Four estimates tested against bounds for two bosons and an impurity on an open chain of three sites

The bonds ⟨ij⟩ are 1–2, 2–3. Two bosons hop with amplitude −t and an impurity with −t′. Two bosons on one site have energy U, and each boson on the impurity's site adds V. On which side of the lowest eigenvalue E₀ do the usual estimates from three moments of a state φ fall?
  (a) t = 2; t′ = 3; U = −8; V = 3; φ is spread over all configurations
  (b) t = 1; t′ = 3; U = 2; V = 1; φ is built from a configuration of lowest energy

Bounds are rounded outwards (lower ones down, upper ones up), while estimates and Ritz values are rounded to the nearest. Percentages come from the rounded numbers as printed.

(a) Let ψ depend on the particles' sites, in the order named. No off-diagonal element is positive, so by Perron–Frobenius some ground state is nonnegative and has every symmetry. Up to the site permutation (1 3), and exchanging the bosons, the amplitudes (with their weights) are ψ₁ on [1,1,1] (2), ψ₂ on [1,1,2] (2), ψ₃ on [1,1,3] (2), ψ₄ on [1,2,1] (4), ψ₅ on [1,2,2] (4), ψ₆ on [1,2,3] (4), ψ₇ on [1,3,1] (4), ψ₈ on [1,3,2] (2), ψ₉ on [2,2,1] (2), ψ₁₀ on [2,2,2] (1). The weight w counts the configurations that share an amplitude. H is symmetric for the squared norm Σ wψ², and ⟨H⟩ = Σ wψ(Hψ)/Σ wψ². On the amplitudes, H acts as
  (Hψ)₁ = −2ψ₁ − 3ψ₂ − 4ψ₄
  (Hψ)₂ = −3ψ₁ − 8ψ₂ − 3ψ₃ − 4ψ₅
  (Hψ)₃ = −3ψ₂ − 8ψ₃ − 4ψ₆
  (Hψ)₄ = −2ψ₁ + 3ψ₄ − 3ψ₅ − 2ψ₇ − 2ψ₉
  (Hψ)₅ = −2ψ₂ − 3ψ₄ + 3ψ₅ − 3ψ₆ − 2ψ₈ − 2ψ₁₀
  (Hψ)₆ = −2ψ₃ − 3ψ₅ − 2ψ₇ − 2ψ₉
  (Hψ)₇ = −2ψ₄ − 2ψ₆ + 3ψ₇ − 3ψ₈
  (Hψ)₈ = −4ψ₅ − 6ψ₇
  (Hψ)₉ = −4ψ₄ − 4ψ₆ − 8ψ₉ − 3ψ₁₀
  (Hψ)₁₀ = −8ψ₅ − 6ψ₉ − 2ψ₁₀

φ = (1, 1, 1, 1, 1, 1, 1, 1, 1, 1) has Hφ = (−9, −18, −15, −6, −9, −9, −4, −10, −19, −16) and H²φ = (96, 252, 210, 73, 106, 103, 48, 60, 260, 218). Its means of H, H² and H³ are −270/27, 3294/27, −41712/27, so its energy is η = −10, with variance σ² = 22 and third central moment κ = 1036/9. In the span of φ and Hφ, the Ritz values are η + y ± √(y² + σ²) with y = κ/(2σ²), here −731/99 ± √(67081/9801 + 22) ≈ −12.755, −2.013, and φ's squared overlap with the lower state is p = [1 + y/√(y² + σ²)]/2 ≈ 0.744.

For any positive ψ, the lowest level is a weighted average of the entry-by-entry ratios Hψ/ψ, as the overlap of ψ with that nonnegative ground state shows. So the least ratio is a lower bound (Barta), while ⟨H⟩ is an upper bound. ψ = (20, 54, 47, 13, 19, 20, 6, 9, 49, 40) gives Hψ = (−254, −709, −618, −168, −248, −261, −75, −112, −644, −526), with ratios of about −12.7, −13.13, −13.15, −12.92, −13.05, −13.05, −12.5, −12.44, −13.14, −13.15. The least gives E₀ ≥ −13.15, and ⟨H⟩ = (−10160 − 76572 − 58092 − 8736 − 18848 − 20880 − 1800 − 2016 − 63112 − 21040)/(800 + 5832 + 4418 + 676 + 1444 + 1600 + 144 + 162 + 4802 + 1600) ≤ −13.0950.

Hence −13.15 ≤ E₀ ≤ −13.0950, a gap of 1.1% of the trial energy's depth below the best unsymmetrized configuration (at −8). Numerically (uncertified) E₀ ≈ −13.0967, so the lower bound has 97% of the slack.

Set against that enclosure, the estimates from φ (with the Ritz values and p unrounded) are
  Weinstein, η − σ: −14.690, below E₀
  Temple, η − σ²/(β − η) with the upper Ritz value for β: −12.755, above E₀
  Davidson, which multiplies the lower Ritz value's gain on η by 2 − p: −13.461, below E₀
  connected moments, η − σ⁴/κ: −14.205, below E₀
Temple's formula has returned the lower Ritz value, an upper bound: it needs a β that is at most the second level.

(b) Now
  (Hψ)₁ = 4ψ₁ − 3ψ₂ − 2ψ₄
  (Hψ)₂ = −3ψ₁ + 2ψ₂ − 3ψ₃ − 2ψ₅
  (Hψ)₃ = −3ψ₂ + 2ψ₃ − 2ψ₆
  (Hψ)₄ = −ψ₁ + ψ₄ − 3ψ₅ − ψ₇ − ψ₉
  (Hψ)₅ = −ψ₂ − 3ψ₄ + ψ₅ − 3ψ₆ − ψ₈ − ψ₁₀
  (Hψ)₆ = −ψ₃ − 3ψ₅ − ψ₇ − ψ₉
  (Hψ)₇ = −ψ₄ − ψ₆ + ψ₇ − 3ψ₈
  (Hψ)₈ = −2ψ₅ − 6ψ₇
  (Hψ)₉ = −2ψ₄ − 2ψ₆ + 2ψ₉ − 3ψ₁₀
  (Hψ)₁₀ = −4ψ₅ − 6ψ₉ + 4ψ₁₀

φ = (0, 0, 0, 0, 0, 1, 0, 0, 0, 0) has Hφ = (0, 0, −2, 0, −3, 0, −1, 0, −2, 0) and H²φ = (0, 12, −4, 12, −3, 14, −1, 12, −4, 24). Its means of H, H² and H³ are 0/4, 56/4, 72/4, so η = 0, with σ² = 14 and κ = 18. The Ritz values are 9/14 ± √(81/196 + 14) ≈ −3.154, 4.439, and p ≈ 0.585.

ψ = (18, 31, 24, 40, 59, 48, 39, 60, 41, 49) gives Hψ = (−101, −182, −141, −235, −345, −281, −229, −352, −241, −286), with ratios of about −5.61, −5.87, −5.875, −5.875, −5.85, −5.85, −5.87, −5.87, −5.88, −5.84. The least gives E₀ ≥ −241/41 ≥ −5.8781, and ⟨H⟩ = (−3636 − 11284 − 6768 − 37600 − 81420 − 53952 − 35724 − 42240 − 19762 − 14014)/(648 + 1922 + 1152 + 6400 + 13924 + 9216 + 6084 + 7200 + 3362 + 2401) ≤ −5.8575.

Hence −5.8781 ≤ E₀ ≤ −5.8575, a gap of 0.35% of the trial energy's depth below the best unsymmetrized configuration (at 0). Numerically E₀ ≈ −5.8576, so the lower bound has over 99% of the slack.

Set against that enclosure, the estimates from φ (with the Ritz values and p unrounded) are
  Weinstein: −3.742, above E₀
  Temple: −3.154, above E₀
  Davidson: −4.463, above E₀
  connected moments: −10.889, below E₀
Weinstein's interval η ± σ always holds some level, but here not the lowest.